Adsorbed layer on the centred rectangular lattice, with a hard core, V₅, V₆ and V₇

The infinite centred rectangular lattice consists of the integer points (x, y) with x + y even, with metric R² = x² + 2y². Each site has an occupation n = 0 or 1, and H = Σ V nᵢnⱼ, counting each pair once, with couplings labelled by symmetry class. No two particles may form a pair of class 1, 2, 3 or 4. The particles model adatoms on the long-bridge sites of a bcc(110) face, ignoring any lower symmetry of the substrate.

class | R² | example | pairs per site
1 | 3 | (0,0) to (1,1) | 2
2 | 4 | (0,0) to (2,0) | 1
3 | 8 | (0,0) to (0,2) | 1
4 | 11 | (0,0) to (3,1) | 2
5 | 12 | (0,0) to (2,2) | 2
6 | 16 | (0,0) to (4,0) | 1
7 | 19 | (0,0) to (1,3) | 2

Bound the least energy per site E₀ at each coverage θ from 0 to close packing, for (V₅, V₆, V₇) = (10, 5, 1), (8, −2, −3), (10, 6, −1), (20, −9, 11), (5, −4, 5), (20, 19, 8), (3, 1, 2) and (4, 2, 3).

With spatial averages θ = ⟨n⟩ and P = ⟨nᵢnⱼ⟩, the energy per site is E = 2V₅P₅ + V₆P₆ + 2V₇P₇. An inequality that holds in every state of a small cluster can be averaged over all the cluster's symmetry images. That makes it a linear constraint on these moments in any configuration, periodic or not. Below, a, b, c, … are the values on a cluster's sites, in order, and brackets give the classes of their pairs. Coexisting domains of two structures attain the chord between their points (θ, E). Kanamori's method proves a chord to be E₀ by writing E minus the chord as a sum of nonnegative terms.

For (10, 5, 1), E = 20P₅ + 5P₆ + 2P₇. A search of periodic cells suggests these structures, with moments (θ, P₅, P₆, P₇):
I: the empty lattice; (0, 0, 0, 0); E = 0
II: particles only where x + 2y ≡ 0 mod 8 (8-site cell); (1/8, 0, 0, 0); E = 0
III: particles only where x + 2y ≡ 0 mod 7 (7-site cell); (1/7, 0, 0, 1/14); E = 1/7
IV: particles only where 3x − y ≡ 0 mod 12 (6-site cell); (1/6, 0, 1/6, 1/12); E = 1
V: particles only at (0,0), with periods (2,2), (2,−2) (4-site cell); (1/4, 1/4, 1/4, 0); E = 25/4

Chord I–II is exact, as E = 20P₅ + 5P₆ + 2P₇ ≥ 0.
On the 8-site cluster a (1,−1), b (0,0), c (2,0), d (−1,1), e (1,1), f (3,1), g (0,2), k (2,2) [ab, ac, ae, bc, bd, be, bf, bg, cd, ce, cf, ck, de, dg, dk, ef, eg, ek, fg, fk, gk excluded; ad, af, bk, cg in class 5; df in 6; ag, ak in 7], the integer N = a+b+c+d+e+f+g+k has ⟨N⟩ = 8θ and ⟨N²⟩ = 8θ + 8P₅ + 2P₆ + 4P₇, so (N−1)(N−2) ≥ 0 gives L₁ = 1 − 8θ + 4P₅ + P₆ + 2P₇ ≥ 0.
Chord II–III is exact, as E − (8θ − 1) = L₁ + 16P₅ + 4P₆ ≥ 0.
On the 7-site cluster a (0,0), b (2,0), c (−1,1), d (1,1), e (3,1), f (0,2), g (2,2) [ab, ac, ad, ae, af, bc, bd, be, bg, cd, cf, cg, de, df, dg, ef, eg, fg excluded; ag, bf in 5; ce in 6], N = a+b+c+d+e+f+g has ⟨N⟩ = 7θ and ⟨N²⟩ = 7θ + 4P₅ + 2P₆, so (N−1)(N−2) ≥ 0 gives L₂ = 1 − 7θ + 2P₅ + P₆ ≥ 0.
Chord III–IV is exact, as E − (36θ − 5) = L₁ + 4L₂ + 8P₅ ≥ 0.
On (0,0), (4,0) [in class 6], L₃ = ⟨b(1−a)⟩ = θ − P₆ ≥ 0.
On a (1,−1), b (0,0), c (2,0), d (−1,1), e (1,1), f (0,2), g (2,2) [ab, ac, ae, bc, bd, be, bf, cd, ce, cg, de, df, dg, ef, eg, fg excluded; ad, bg, cf in 5; af, ag in 7], N = a+b+c+d+e+f+g has ⟨N⟩ = 7θ and ⟨N²⟩ = 7θ + 6P₅ + 4P₇, so (N−1)(N−2) ≥ 0 gives L₄ = 1 − 7θ + 3P₅ + 2P₇ ≥ 0.
Chord IV–V is exact, as E − (63θ − 19/2) = (17/2)L₂ + (7/2)L₃ + L₄ ≥ 0.
On (0,−2), (2,0), (1,1) [bc excluded; ab in 5; ac in 7], (b+c−a)(b+c−a−1) ≥ 0 gives L₅ = θ − P₅ − P₇ ≥ 0.
Also 1/4 − θ = (1/4)L₂ + (1/4)L₃ + (1/2)L₅ + (1/2)P₇, so V is close-packed.

So at chemical potential μ the ground state has θ = 1/8 for 0 < μ < 8, θ = 1/7 for 8 < μ < 36 and θ = 1/6 for 36 < μ < 63. A linear program at fixed θ also bounds E₀, starting from the range that the one-site moment leaves each term alone (Fréchet's inequalities). The table gives its bound at the θ of II, III, IV and V as larger clusters are admitted, and the worst gap there, relative to |E| = 25/4 of V.

θ | 1/8 | 1/7 | 1/6 | 1/4 | gap
each term alone (Fréchet) | 0 | 0 | 0 | 0 | 100%
plus L on ≤ 3 sites | 0 | 0 | 0 | 0 | 100%
plus L on ≤ 7 sites | 0 | 0 | 1 | 25/4 | 2.3%
plus L on ≤ 8 sites | 0 | 1/7 | 1 | 25/4 | 0

For (8, −2, −3), E = 16P₅ − 2P₆ − 6P₇. The candidates are:
I: θ = 0, E = 0
IV: θ = 1/6, E = −5/6
V: θ = 1/4, E = 7/2

On a (0,0), b (2,0), c (−1,1), d (1,3) [ab, ac, bc excluded; cd in 5; ad, bd in 7], N = a+b+c−d has ⟨N⟩ = 2θ and ⟨N²⟩ = 4θ − 2P₅ − 4P₇, so N(N−1) ≥ 0 gives L₆ = θ − P₅ − 2P₇ ≥ 0.
Chord I–IV is exact, as E + 5θ = 2L₃ + 3L₆ + 19P₅ ≥ 0.
Chord IV–V is exact, as E − (52θ − 19/2) = (19/2)L₂ + (23/2)L₃ + 3L₆ ≥ 0.
So θ = 1/6 for −5 < μ < 52.

For (10, 6, −1), E = 20P₅ + 6P₆ − 2P₇. The candidates are:
I: θ = 0, E = 0
III: θ = 1/7, E = −1/7
IV: θ = 1/6, E = 5/6
V: θ = 1/4, E = 13/2

Chord I–III is exact, as E + θ = L₆ + 21P₅ + 6P₆ ≥ 0.
Chord III–IV is exact, as E − (41θ − 6) = 6L₂ + L₆ + 9P₅ ≥ 0.
Chord IV–V is exact, as E − (68θ − 21/2) = (21/2)L₂ + (9/2)L₃ + L₆ ≥ 0.
So θ = 1/7 for −1 < μ < 41 and θ = 1/6 for 41 < μ < 68. At θ = 1/4 the linear program's bound, with Fréchet's inequalities always kept, drops from 13/2 to 5 without L₂. No other single L matters there.

For (20, −9, 11), E = 40P₅ − 9P₆ + 22P₇. The candidates are:
I: θ = 0, E = 0
VI: particles only where 2x + y ≡ 0 mod 8 (8-site cell); (1/8, 0, 1/8, 0); E = −9/8
IV: θ = 1/6, E = 1/3
V: θ = 1/4, E = 31/4

Chord I–VI is exact, as E + 9θ = 9L₃ + 40P₅ + 22P₇ ≥ 0.
On a (−2,0), b (0,0), c (2,0), d (−1,1), e (1,1), f (0,2), g (2,2), k (−1,3), l (1,3), add these lines, whose means follow the arrows:
  −(b + d + e + f + g + k + l) → −7θ
  bg + cf + dl + ek → 4P₅
  −ac → −P₆
  ak + bk + bl + cl → 4P₇
Over 26 allowed states the least sum is −1, so L₇ = 1 − 7θ + 4P₅ − P₆ + 4P₇ ≥ 0.
Chord VI–IV is exact, as E − (35θ − 11/2) = (7/2)L₃ + (11/2)L₇ + 18P₅ ≥ 0.
Chord IV–V is exact, as E − (89θ − 29/2) = 9L₂ + (25/2)L₃ + (11/2)L₇ ≥ 0.
So θ = 1/8 for −9 < μ < 35 and θ = 1/6 for 35 < μ < 89.

For (5, −4, 5), E = 10P₅ − 4P₆ + 10P₇. The candidates are:
I: θ = 0, E = 0
VI: θ = 1/8, E = −1/2
V: θ = 1/4, E = 3/2

Chord I–VI is exact, as E + 4θ = 4L₃ + 10P₅ + 10P₇ ≥ 0.
Chord VI–V is exact, as E − (16θ − 5/2) = (3/2)L₃ + (5/2)L₇ ≥ 0.
So θ = 1/8 for −4 < μ < 16.

For (20, 19, 8), E = 40P₅ + 19P₆ + 16P₇. The candidates are:
I: θ = 0, E = 0
II: θ = 1/8, E = 0
III: θ = 1/7, E = 8/7
VII: particles only where 5x − y ≡ 0 mod 12 (6-site cell); (1/6, 1/12, 0, 0); E = 10/3
V: θ = 1/4, E = 59/4

Chord I–II is exact, as E = 40P₅ + 19P₆ + 16P₇ ≥ 0.
Chord II–III is exact, as E − (64θ − 8) = 8L₁ + 8P₅ + 11P₆ ≥ 0.
Chord III–VII is exact, as E − (92θ − 12) = 8L₁ + 4L₂ + 7P₆ ≥ 0.
On a (−1,−1), b (1,−1), c (−2,0), d (0,0), e (2,0), f (−1,1), g (1,1), k (0,2), l (2,2), m (1,3), add:
  −(a + b + d + e + f + g + k + l) → −8θ
  ag + bf + dl + ek → 4P₅
  ak + bk + bl + em → 4P₇
  al − cm → 0, in a further class 9, with R² = 27
Over 31 allowed states the least sum is −1, so L₈ = 1 − 8θ + 4P₅ + 4P₇ ≥ 0.
Chord VII–V is exact, as E − (137θ − 39/2) = 19L₂ + (1/2)L₈ + 14P₇ ≥ 0.
So θ = 1/8 for 0 < μ < 64, θ = 1/7 for 64 < μ < 92 and θ = 1/6 for 92 < μ < 137. At θ = 1/4 the linear program's bound drops from 59/4 to 10 without L₂. No other single L matters there.

For (3, 1, 2), E = 6P₅ + P₆ + 4P₇. The candidates are:
I: θ = 0, E = 0
II: θ = 1/8, E = 0
IV: θ = 1/6, E = 1/2
V: θ = 1/4, E = 7/4

Chord I–II is exact, as E = 6P₅ + P₆ + 4P₇ ≥ 0.
Chord II–IV is exact, as E − (12θ − 3/2) = L₁ + (1/2)L₈ ≥ 0.
Chord IV–V is exact, as E − (15θ − 2) = L₂ + L₈ ≥ 0.
So θ = 1/8 for 0 < μ < 12 and θ = 1/6 for 12 < μ < 15. At θ = 1/4 the linear program's bound drops from 7/4 to 3/2 without L₂. No other single L matters there.

For (4, 2, 3), E = 8P₅ + 2P₆ + 6P₇. The candidates are:
I: θ = 0, E = 0
II: θ = 1/8, E = 0
VII: θ = 1/6, E = 2/3
V: θ = 1/4, E = 5/2

Chord I–II is exact, as E = 8P₅ + 2P₆ + 6P₇ ≥ 0.
Chord II–VII is exact, as E − (16θ − 2) = 2L₁ + 2P₇ ≥ 0.
Chord VII–V is exact, as E − (22θ − 3) = 2L₂ + L₈ + 2P₇ ≥ 0.
So θ = 1/8 for 0 < μ < 16 and θ = 1/6 for 16 < μ < 22. At θ = 1/4 the linear program's bound drops from 5/2 to 2 without L₂. No other single L matters there.

The searches whose results were kept took 0.2 s, with candidate clusters and inequalities already listed.